A one-dimensional cluster ABCD with contact forces

The real line holds one particle A of mass 1, one particle B of mass 1, one particle C of mass 3 and one particle D of mass 1. H = Σpᵢ²/2mᵢ + Σgᵢⱼδ(xᵢ − xⱼ) over six pairs (ħ = 1), where g(AB) = −1, g(AC) = −4, g(AD) = −1, g(BC) = −1, g(BD) = −1 and g(CD) = −3. Is ABCD stable, and where is the bottom E of its spectrum?

Decimal bounds, including those on the margin of stability, are rounded outwards (lower ones down, upper ones up). Percentages come from the printed bounds.

A pair of reduced mass μ has the cusp exp(−κ|x|), with κ = −μg: κ(AB) = 1 × 1/2 = 1/2, κ(AC) = 4 × 3/4 = 3, κ(AD) = 1 × 1/2 = 1/2, κ(BC) = 1 × 3/4 = 3/4, κ(BD) = 1 × 1/2 = 1/2 and κ(CD) = 3 × 3/4 = 9/4. So AB is bound at −½ × 1/2 × 1 = −1/4, AC is bound at −½ × 3 × 4 = −6, AD is bound at −½ × 1/2 × 1 = −1/4, BC is bound at −½ × 3/4 × 1 = −3/8, BD is bound at −½ × 1/2 × 1 = −1/4 and CD is bound at −½ × 9/4 × 3 = −27/8.

Hall–Post: the internal kinetic energy is the sum of the pairs' relative ones with weights (mᵢ + mⱼ)/6, and each weight divides that pair's energy. That gives E ≥ −(1/4)/(1/3) − 6/(2/3) − (1/4)/(1/3) − (3/8)/(2/3) − (1/4)/(1/3) − (27/8)/(2/3) = −135/8 = −16.8750.

Barta: E is at least the least Hψ/ψ of any positive ψ. The product ψ of the six cusps cancels every δ, and decays in each gap at the rate a = Σκ of the pairs spanning it. With vᵢ = −∂ᵢ ln ψ/mᵢ, the twelve orderings up to reflection have
ordering | a | v | Hψ/ψ = −Σ½mv² | probability, rounded to sum to 1
ABCD | 4, 19/4, 13/4 | −4, −3/4, 1/2, 13/4 | −223/16 | 0.0676
ABDC | 4, 19/4, 6 | −4, −3/4, −5/4, 2 | −241/16 | 0.0366
ACBD | 4, 4, 13/4 | −4, 0, 3/4, 13/4 | −217/16 | 0.0803
ACDB | 4, 4, 7/4 | −4, 0, 9/4, 7/4 | −193/16 | 0.1492
ADBC | 4, 25/4, 6 | −4, −9/4, 1/4, 2 | −265/16 | 0.0278
ADCB | 4, 25/4, 7/4 | −4, −9/4, 3/2, 7/4 | −247/16 | 0.0955
BACD | 7/4, 19/4, 13/4 | −7/4, −3, 1/2, 13/4 | −187/16 | 0.1546
BADC | 7/4, 19/4, 6 | −7/4, −3, −5/4, 2 | −205/16 | 0.0837
BCAD | 7/4, 25/4, 13/4 | −7/4, −3/2, 3, 13/4 | −235/16 | 0.1175
BDAC | 7/4, 4, 6 | −7/4, −9/4, −2, 2 | −193/16 | 0.0994
CABD | 6, 4, 13/4 | −2, 2, 3/4, 13/4 | −217/16 | 0.0535
CBAD | 6, 25/4, 13/4 | −2, −1/4, 3, 13/4 | −253/16 | 0.0343
The least value, in ADBC, proves E ≥ −265/16 = −16.5625. The probabilities go as 1/Πa, and averaging with their unrounded values gives E ≤ −13.3890.

The v need not be a gradient. Squaring ∂ᵢ + mᵢvᵢ proves E ≥ −max Σ½mv² whenever the separation speeds of two neighbours, before and after their exchange, add up to at least −2g: 2 for AB, 8 for AC, 2 for AD, 2 for BC, 2 for BD and 6 for CD. The optimum rounds to this, with v reversed and negated in mirror images.
ordering | v | Σ½mv²
ABCD | −3.85, −0.76, 0.43, 3.31 | 13.45545
ABDC | −3.68, −0.9, −1.2, 1.92 | 13.4258
ACBD | −4.02, 0.01, 0.82, 3.19 | 13.5046
ACDB | −4.08, −0.15, 2.44, 2.07 | 13.4762
ADBC | −3.63, −2.03, 0.27, 1.79 | 13.4915
ADCB | −3.74, −2.08, 1.33, 1.81 | 13.4484
BACD | −2.09, −3.18, 0.63, 3.36 | 13.4804
BADC | −2.1, −2.88, −1.21, 2.06 | 13.44965
BCAD | −1.84, −1.38, 2.81, 3.15 | 13.4587
BDAC | −2.11, −2.28, −1.95, 2.12 | 13.4681
CABD | −2.02, 1.95, 0.97, 3.14 | 13.4221
CBAD | −1.83, −0.29, 2.69, 3.09 | 13.4575
In BACD, for instance, BA has −1.09 + 3.09 = 2 with ABCD, AC has 3.81 + 4.19 = 8 with BCAD and CD has 2.73 + 3.27 = 6 with BADC. Hence E ≥ −13.5046.

For an upper bound, let the rate in a gap depend freely on the two groups that it separates: a = 4 for A–BCD, 1.9 for B–ACD, 6.1 for C–ABD, 3.3 for D–ABC, 4.9 for AB–CD, 4.2 for AC–BD and 6.1 for AD–BC.
ordering | probability | v | Σ½mv² | contacts Σga
ABCD | 0.0708 | −4, −0.9, 8/15, 3.3 | 14.28 | −4 − 4.9 − 9.9 = −18.8
ABDC | 0.0383 | −4, −0.9, −1.2, 61/30 | 15.33 | −4 − 4.9 − 18.3 = −27.2
ACBD | 0.0826 | −4, −1/15, 0.9, 3.3 | 13.86 | −16 − 4.2 − 3.3 = −23.5
ACDB | 0.1435 | −4, −1/15, 2.3, 1.9 | 12.46 | −16 − 12.6 − 1.9 = −30.5
ADBC | 0.0308 | −4, −2.1, 0, 61/30 | 16.41 | −4 − 6.1 − 6.1 = −16.2
ADCB | 0.0988 | −4, −2.1, 1.4, 1.9 | 14.95 | −4 − 18.3 − 1.9 = −24.2
BACD | 0.1491 | −1.9, −3, 8/15, 3.3 | 12.18 | −1.9 − 19.6 − 9.9 = −31.4
BADC | 0.0807 | −1.9, −3, −1.2, 61/30 | 13.23 | −1.9 − 4.9 − 18.3 = −25.1
BCAD | 0.1198 | −1.9, −1.4, 2.8, 3.3 | 14.11 | −1.9 − 24.4 − 3.3 = −29.6
BDAC | 0.0941 | −1.9, −2.3, −1.9, 61/30 | 12.46 | −1.9 − 4.2 − 24.4 = −30.5
CABD | 0.0542 | −61/30, 1.9, 0.9, 3.3 | 13.86 | −24.4 − 4.2 − 3.3 = −31.9
CBAD | 0.0373 | −61/30, 0, 2.8, 3.3 | 15.57 | −6.1 − 6.1 − 3.3 = −15.5
The unrounded entries give E ≤ −13.4215, and sums of 3, 8 and 24 such functions give −13.4301, −13.4363 and −13.4393 (0.99 s).

Against E ≤ −13.4393, relative gaps are 26% for Hall–Post, 23% for Barta and 0.19% for the unrounded v, whose bound is −13.4644 (30 ms). Uncertified, the optimum's multipliers (and the trial state) give probability 0.139 (0.146) to BACD, 0.134 (0.140) to ACDB and 0.123 (0.121) to BCAD, the trial state's three likeliest orderings, while ⟨δ⟩ is 1.37 (1.35) for AB, 3.25 (3.25) for AC, 1.78 (1.80) for AD, 1.52 (1.54) for BC, 1.31 (1.30) for BD and 2.64 (2.63) for CD.

The same bound on the fragments gives thresholds of at least −11.0167 for B + ACD, at least −7.2829 for D + ABC, −25/4 for AC + BD, at least −4.5910 for A + BCD, −29/8 for AB + CD, −1 for C + ABD and −5/8 for AD + BC. So ABCD is stable, by at least 2.4226, or about 18% of |E|.